Closed-walk bounds for the Γ-matrix Kitaev model on the bilayer breathing kagome lattice, K = (1, 3, 2)

Spins 3/2, each with five anticommuting Hermitian matrices Γ that square to 1, sit on the infinite bilayer breathing kagome lattice. Its 2D cell has six sites (A1 to A6), and A2(1,−1) is A2 shifted by (1,−1) cells. Each cell's 15 bonds form three symmetry classes:
class 1, K₁ = 1: A1–A2, A1–A3, A2–A3, A4–A5, A4–A6, A5–A6 (in a layer, making triangles)
class 2, K₂ = 3: A1–A2(1,−1), A1–A3(0,−1), A2–A3(−1,0), A4–A5(0,−1), A4–A6(1,−1), A5–A6(1,0) (in a layer, making triangles)
class 3, K₃ = 2: A1–A4, A2–A6, A3–A5 (rungs, making dimers)
A site uses a different Γ for each of its bonds in H = Σ K ΓᵢΓⱼ. Bound the ground-state energy per site, e, without assuming a flux sector.

Bounds are rounded outwards (lower ones down, upper ones up), and any percentage after “over” down. Gaps come from the printed bounds.

Kitaev's mapping turns H into free Majorana fermions with conserved bond signs uᵢⱼ = −uⱼᵢ = ±1. For the best signs, e = −⟨|ε|⟩/2, averaged over the eigenvalues ε of Mᵢⱼ = iKuᵢⱼ. Row sums show |ε| ≤ 10. The moments μₙ = ⟨εⁿ⟩ count closed walks, and odd loops cancel against their reverses. Let w₁, w₂, w₃, w₄, w₅, w₆, w₇ be the mean product of iu around these loops, from −1 (π flux) to 1:
w₁: A1–A4–A5(0,−1)–A3(0,−1), three squares a cell
w₂: A1–A2–A6–A4, three squares a cell
w₃: A1–A3(0,−1)–A5(0,−1)–A4–A6(1,−1)–A2(1,−1), three hexagons a cell
w₄: A1–A3–A5–A4–A5(0,−1)–A3(0,−1), six hexagons a cell
w₅: A1–A2–A6–A4–A5(0,−1)–A3(0,−1), six hexagons a cell
w₆: A1–A3–A2(1,0)–A1(1,0)–A3(1,−1)–A2(1,−1), two hexagons a cell
w₇: A1–A2–A6–A4–A5–A3, three hexagons a cell
With ΣK² = 24 at A1,
  μ₂ = 24
  μ₄ = 972 + 144w₁ + 16w₂
  μ₆ = 44788 + 15120w₁ + 2064w₂ + 1944w₃ + 432w₄ + 432w₅ + 108w₆ + 24w₇
  μ₈ = 2219660 + 1171296w₁ + 192096w₂ + 222912w₃ + 69120w₄ + 69120w₅ + 16416w₆ + 4288w₇ + 53712v
where −1 ≤ v ≤ 1 averages the 156 further loops a cell that 8 steps can trace.

Cauchy–Schwarz gives e ≥ −√μ₂/2 ≥ −2.4495. An even polynomial that touches t = |ε| from above at 3 and 7 uses more:
  53361 + 9223t² − 137t⁴ + t⁶ − 42000t = (t − 3)²(t − 7)²(121 + 20t + t²) ≥ 0.
Averaging gives 42000⟨|ε|⟩ ≤ 186337 − 4608w₁ − 128w₂ + 1944w₃ + 432w₄ + 432w₅ + 108w₆ + 24w₇, which is at most 194013, at w₁ = −1, w₂ = −1, w₃ = 1, w₄ = 1, w₅ = 1, w₆ = 1 and w₇ = 1. So e ≥ −64671/28000 > −2.3097.

For a trial sector, take u = 1 along each bond as listed, but −1 on A1–A2, A2–A3, A4–A6, A5–A6, A1–A4 and A1(0,1)–A4(0,1), repeated by (1,0) and (1,−2). Then w₁ = −1, w₂ = −1, w₃ = 1, w₄ = 1, w₅ = 1, w₆ = 1 and w₇ = 1, and this sector has μ₄ = 812 and μ₆ = 30544. Hölder's inequality gives e ≤ −√(μ₂³/μ₄)/2 ≤ −2.0630, and polynomials under |ε| of degree 8 and 60 give −2.2032 and −2.2805. An uncertified band sum is −2.2806.

Any even polynomial above |ε| on [0, 10] bounds e from below once every loop is given its worst flux. A linear program picks one of each degree, and Sturm's theorem checks it. The last two columns describe the uncertified optimum, and like the gap they use the loop relations.
degree | loop types | e ≥ | with loop relations | relative gap to −2.2805 | touches at t | w₁, w₂, w₃, w₄
2 | 0 | −2.4495 | −2.4495 | 7.4% | 4.9 | –
4 | 2 | −2.3921 | −2.3921 | 4.9% | 4.6, 10.0 | −1, −1
6 | 7 | −2.3028 | −2.2984 | 0.78% | 2.8, 6.2 | −1, −1, 1, 1
8 | 29 | −2.2971 | −2.2934 | 0.57% | 2.7, 6.2, 10.0 | −1, −1, 1, 1
10 | 190 | −2.2971 | −2.2815 | 0.044% | 2.3, 5.3, 6.7 | −0.98, −0.98, 1, 1
Loops of types 1 and 2 merge into one of type 4, whose sign is their product. That relation requires −w₁ + w₂ + w₄ ≤ 1. Without the relations, the optimum at degree 6 has w₁ = −1, w₂ = 1 and w₄ = 1, which makes the left side 3.

The best lower bound is the table's entry for degree 10 with loop relations, from a separate polynomial that isn't printed. So −2.2815 ≤ e ≤ −2.2805. At degree 10 with the loop relations, w₁ ≥ −0.93 would force e ≥ −2.2800, so over 96% of those squares have π flux; and w₂ ≥ −0.91 would force e ≥ −2.2803, so over 95% of those squares have π flux; and w₃ ≤ 0.98 would force e ≥ −2.2804, so over 99% of those hexagons have zero flux. Only w₁, w₂ and w₃ were tested in this way.